Casimir bounds for Fe₇ as a sulfide-bridged trigonal prism with one end capped

Site 1 is Fe³⁺ (s = 5/2); sites 2…7 are Fe²⁺ (s = 2). H = Σ J Sᵢ·Sⱼ over 12 bonds (model values, cm⁻¹):
J = 250 on 1–2, 1–3, 1–4
J = 150 on 2–5, 3–6, 4–7
J = 100 on 2–3, 2–4, 3–4, 5–6, 5–7, 6–7
Bound E₀, the lowest of its 93,750 energies, by splitting H into solvable pieces.

Bounds are rounded outwards (lower ones down, upper ones up). Gaps, the slack and its shares come from the printed numbers.

If H is a sum of pieces, E₀ is at least the sum of their lowest eigenvalues. S(A) sums the spins on the sites A, so S(A)² = Σ s(s+1) + 2Σ Sᵢ·Sⱼ. Two such spins of sizes a and b, coupled to c (written a ⊗ b → c), have S(A)·S(B) = [c(c+1) − a(a+1) − b(b+1)]/2. Images are under the 6 symmetries generated by (3 4)(6 7) and (2 3)(5 6).

Minimizing each bond, E₀ ≥ −3×250×2×(5/2 + 1) − 6×100×2×(2 + 1) − 3×150×2×(2 + 1) = −11550. That would need S₂·S(1,3,4,5) = −7 − 3×6 = −25, below its minimum −19.

A star is a site with some of its neighbours. A linear program shares the couplings among stars:
  150 S₁·S(2,3,4) ≥ −150×(5/2)×(6 + 1) = −2625
  50 S₂·S(1,3,5) ≥ −50×2×(13/2 + 1) = −750; likewise S₂·S(1,4,5), S₃·S(1,2,6), S₃·S(1,4,6), S₄·S(1,2,7) and S₄·S(1,3,7)
  50 S₅·S(2,6,7) ≥ −50×2×(6 + 1) = −700; likewise S₆·S(3,5,7) and S₇·S(4,5,6)
Pairs in several pieces get their full J: 150 + 2×50 = 250 on 1–2; 2×50 = 100 on 2–3, 5–6; 3×50 = 150 on 2–5 (and pairs equivalent by symmetry). So E₀ ≥ −2625 − 6×750 − 3×700 = −9225. No weights do better: ⟨Sᵢ·Sⱼ⟩ = −35/6 on 1–2, 1–3, 1–4; −4 on 2–3, 2–4, 3–4; −31/6 on 2–5, 3–6, 4–7; −53/12 on 5–6, 5–7, 6–7 obeys all such inequalities at this energy. But it makes S(1,2,3,4)² = 26.75 + 2×(−3×35/6 − 3×4) = −32.25, below its minimum 0.75.

Adding triangles and tetrahedra:
  50 S(1,2,3,4)² ≥ 50×(1/2)×(3/2) = 37.5
  150 S₂·S(1,5) ≥ −150×2×(9/2 + 1) = −1650; likewise S₃·S(1,6) and S₄·S(1,7)
  50 S(5,6,7)² ≥ 0
Pairs in several pieces get their full J: 150 + 100 = 250 on 1–2 (and pairs equivalent by symmetry). Subtract the squares' s(s+1) terms, 50×8.75 + 300×6 = 2237.5. So E₀ ≥ 37.5 − 3×1650 − 2237.5 = −7150. Bicliques such as S(1,2)·S(3,4) gain nothing.

S(A)², S(B)² and S(A)·S(B) commute, so mixed pieces are solvable too, bonded or not:
  24 S(1…7)² ≥ 24×(1/2)×(3/2) = 18
  20 S(2,3)·S(1,5,6) + 13.5 S(2,3)² + 7 S(1,5,6)² is least at 4 ⊗ 11/2 → 3/2: 20×(−26) + 13.5×20 + 7×35.75 = 0.25 [3 images]
  102 S₁·S(2,3,4) + 25.5 S(2,3,4)² is least at 5/2 ⊗ 5 → 5/2: 102×(−15) + 25.5×30 = −765
  −39 S₁·S(5,6,7) + 19 S(5,6,7)² is least at 5/2 ⊗ 2 → 9/2: −39×5 + 19×6 = −81
  −31 S(2,3)·S(4,7) + 3 S(2,3)² + 31 S(4,7)² is least at 4 ⊗ 2 → 6: −31×8 + 3×20 + 31×6 = −2 [3 images]
  −37 S₅·S(1,3,4) + 15 S(1,3,4)² is least at 2 ⊗ 3/2 → 7/2: −37×3 + 15×3.75 = −54.75 [3 images]
Pairs in several pieces get their full J: 102 + 48 + 2×30 + 2×20 = 250 on 1–2; 48 + 2×14 − 37 − 39 = 0 on 1–5; 51 + 48 + 30 + 27 + 6 − 2×31 = 100 on 2–3; 62 + 48 + 2×20 = 150 on 2–5; 48 + 20 − 31 − 37 = 0 on 2–6; 48 + 38 + 14 = 100 on 5–6 (and pairs equivalent by symmetry). Subtract the squares' s(s+1) terms, 90×8.75 + 694.5×6 = 4954.5. So E₀ ≥ 18 + 3×0.25 − 765 − 81 − 3×2 − 3×54.75 − 4954.5 = −5952.

Any state's mean energy bounds E₀ from above. A collinear state with 3, 4, 5 down frustrates 1–2, 3–4, 6–7 and gives −2×1250 − 3×600 − 4×400 + 2×400 + 1250 = −3850. In a coupled state Sᵢ acts as gᵢS(A) (projection theorem), with g = 1 at first. Joining A to B adds the energy K times the product S(A)·S(B), where K = Σ J gᵢgⱼ over the bonds between them:
  Align S(2,6) to 4: g = 1/2.
  S(2,6) with S₅, 4 ⊗ 2 → 2: product (6 − 20 − 6)/2 = −10, K = 150×(1/2) + 100×(1/2) = 125, energy −1250; g scales by (20 − 10)/6 = 5/3 and −2/3.
  S(2,5,6) with S₃, 2 ⊗ 2 → 2: product (6 − 6 − 6)/2 = −3, K = 100×(5/6) + 150×(5/6) = 625/3, energy −625; g scales by 1/2 and 1/2.
  S(2,3,5,6) with S₄, 2 ⊗ 2 → 4: product (20 − 6 − 6)/2 = 4, K = 100×(5/12) + 100×(1/2) = 275/3, energy 1100/3; g scales by 1/2 and 1/2.
  S₁ with S(2…6), 5/2 ⊗ 4 → 3/2: product (3.75 − 8.75 − 20)/2 = −12.5, K = 250×(5/24) + 250×(1/4) + 250×(1/2) = 2875/12, energy −71875/24; g scales by (8.75 − 12.5)/3.75 = −1 and 2.
  S(1…6) with S₇, 3/2 ⊗ 2 → 1/2: product (0.75 − 3.75 − 6)/2 = −4.5, K = 150 + 100×(−1/3) + 100×(5/12) = 475/3, energy −712.5.
So E₀ ≤ −1250 − 625 + 1100/3 − 71875/24 − 712.5 = −5215.625, with S = 1/2.

method | certified E₀ | relative gap to −5591.4
12 bonds | ≥ −11550.0 | 107%
+ 49 stars | ≥ −9225.0 | 65%
+ 6 triangles and tetrahedra | ≥ −7150.0 | 28%
+ 6 bicliques | ≥ −7150.0 | 28%
12 pieces as above | ≥ −5952.0 | 6.4%
best mixed pieces found (<0.1 s) | ≥ −5945.5 | 6.3%
SDP, ⟨O†O⟩ ≥ 0 for O linear in the spins (6 moments, <0.1 s) | ≥ −6454.0 | 15%
SDP, O quadratic (56 moments, <0.1 s) | ≥ −5738.7 | 2.6%
collinear | ≤ −3850.0 | 31%
coupled | ≤ −5215.6 | 6.7%
matrix-product state (42 multiplets kept, S = 1/2, 1 s) | ≤ −5591.4 | 0

Uncertified ⟨Sᵢ·Sⱼ⟩, averaged over images, in the matrix-product state (coupled state in brackets): −4.43 (−3.99) on 1–2, 1.05 (0.39) on 2–3, −4.24 (−4.00) on 2–5, −2.24 (−1.79) on 5–6. The last split's slack, −5591.4 + 5952 = 360.6, divides among its pieces by how far their means in that state (from unrounded correlations) exceed their minima:
piece | mean | minimum | share with images
−31 S(2,3)·S(4,7) + 3 S(2,3)² + 31 S(4,7)² | 42 | −2 | 37%
−37 S₅·S(1,3,4) + 15 S(1,3,4)² | −17 | −54.75 | 31%
20 S(2,3)·S(1,5,6) + 13.5 S(2,3)² + 7 S(1,5,6)² | 17 | 0.25 | 14%
−39 S₁·S(5,6,7) + 19 S(5,6,7)² | −44 | −81 | 10%
102 S₁·S(2,3,4) + 25.5 S(2,3,4)² | −737 | −765 | 8%
24 S(1…7)² | 18 | 18 | 0%